Certified correlations of the spin-(½, 5/2, ½) Heisenberg trimerized chain

Each cell n ∈ ℤ has spins aₙ, bₙ and cₙ of lengths ½, 5/2 and ½ (ħ = 1), and

H = Σₙ [aₙ·bₙ + bₙ·cₙ − cₙ·aₙ₊₁].

Bound the mean of O = aₙ·aₙ₊₁, averaged over n, in every ground state, and then other correlations.

Bounds are rounded outwards (lower ones down, upper ones up). Widths come from the printed bounds.

The spectrum of O runs from −0.75 to 0.25. A matrix-product state of bond dimension χ = 32 has energy at most U = −3.62323 per cell. A ground state of H is a trial state for H + tΣₙO, so if that operator's energy is at least L(t), then t⟨O⟩ ≥ L(t) − U.

For t = 0.25, that operator is the sum of the translates of

K = 0.1 a₁·b₁ + 0.9 a₂·b₂ + 0.9 b₁·c₁ + 0.1 b₂·c₂ − c₁·a₂ + 0.25 a₁·a₂.

The lowest sectors of K begin at −3.461 for total spin 1, −3.519 for 2 and −3.597 for 3. So ⟨O⟩ ≥ (−3.597 + 3.62323)/0.25 ≥ 0.104.

For t = −0.5, take

K = 0.3 a₁·b₁ + 0.7 a₂·b₂ + 0.9 b₁·c₁ + 0.1 b₂·c₂ − c₁·a₂ − 0.5 a₁·a₂.

The lowest sectors of K begin at −3.441 for total spin 1, −3.564 for 2 and −3.7131 for 3. So ⟨O⟩ ≤ (−3.714 + 3.62323)/(−0.5) ≤ 0.182.

Averaged over translations, any state's density matrix on the consecutive sites a₁, b₁, c₁, a₂, b₂, c₂, a₃, b₃ (written a₁…b₃) has equal marginals on its first and last five spins. Minimizing the energy over all such matrices, at round values of t picked with hindsight from the optimization below, gives:

t | L(t) | ⟨O⟩
−0.2 | −3.6517 | ≤ 0.143
−0.1 | −3.6373 | ≤ 0.141
−0.05 | −3.6303 | ≤ 0.142
0.05 | −3.6169 | ≥ 0.126
0.1 | −3.6105 | ≥ 0.127
0.2 | −3.5983 | ≥ 0.124

With t optimized for each side (in places only coarsely), and shown rounded, the interval closes as follows. Each row rests on separate certificates, which are not printed. Widths are fractions of the operator's spectral range.

best cluster tried of each length, by L(0) | L(0) | best t found (lower, upper) | ⟨O⟩ | width | time
a₁…b₂ | −3.6326 | 0.358, −0.57 | 0.091 to 0.193 | 10% | 0.5 s
a₁…c₂ | −3.6276 | 0.238, −0.36 | 0.122 to 0.179 | 5.7% | 0.3 s
a₁…a₃ | −3.6247 | 0.17, −0.18 | 0.123 to 0.157 | 3.4% | 0.4 s
a₁…b₃ | −3.62348 | 0.085, −0.085 | 0.127 to 0.140 | 1.3% | 17 s

Without any U, a₁…b₃ allows −0.501 to 0.25; with U = −2.74999 (χ = 1), −0.433 to 0.25; with U = −3.612 (χ = 2), 0.087 to 0.173 (valid, but not optimal).

The same method bounds other means. The last two columns, from the density matrix that gives L(0) and from the trial state, are uncertified.

operator | spectral range | proved on a₁…b₃ | width | at L(0) | trial state
aₙ·bₙ | 3 | −1.7394 to −1.7327 | 0.22% | −1.7363 | −1.7364
cₙ·aₙ₊₁ | 1 | 0.1461 to 0.1557 | 0.96% | 0.1509 | 0.1504
aₙ·cₙ | 1 | 0.2475 to 0.2489 | 0.14% | 0.2483 | 0.2481
bₙ·aₙ₊₁ | 3 | −0.889 to −0.836 | 1.8% | −0.863 | −0.859
aₙ·aₙ₊₁ | 1 | 0.127 to 0.140 | 1.3% | 0.134 | 0.132
bₙ·bₙ₊₁ | 15 | 4.909 to 5.028 | 0.79% | 4.969 | 4.950
aₙ·bₙ₊₁ | 3 | −0.808 to −0.754 | 1.8% | −0.781 | −0.772
cₙ·aₙ₊₂ | 1 | 0.106 to 0.130 | 2.4% | 0.123 | 0.116
aₙ·cₙ₊₁ | 1 | 0.115 to 0.130 | 1.5% | 0.124 | 0.120

These averages over n have consequences. The spins aₙ and bₙ are entangled for at least some n, as −1.7327 < −1.25, the limit for separable states.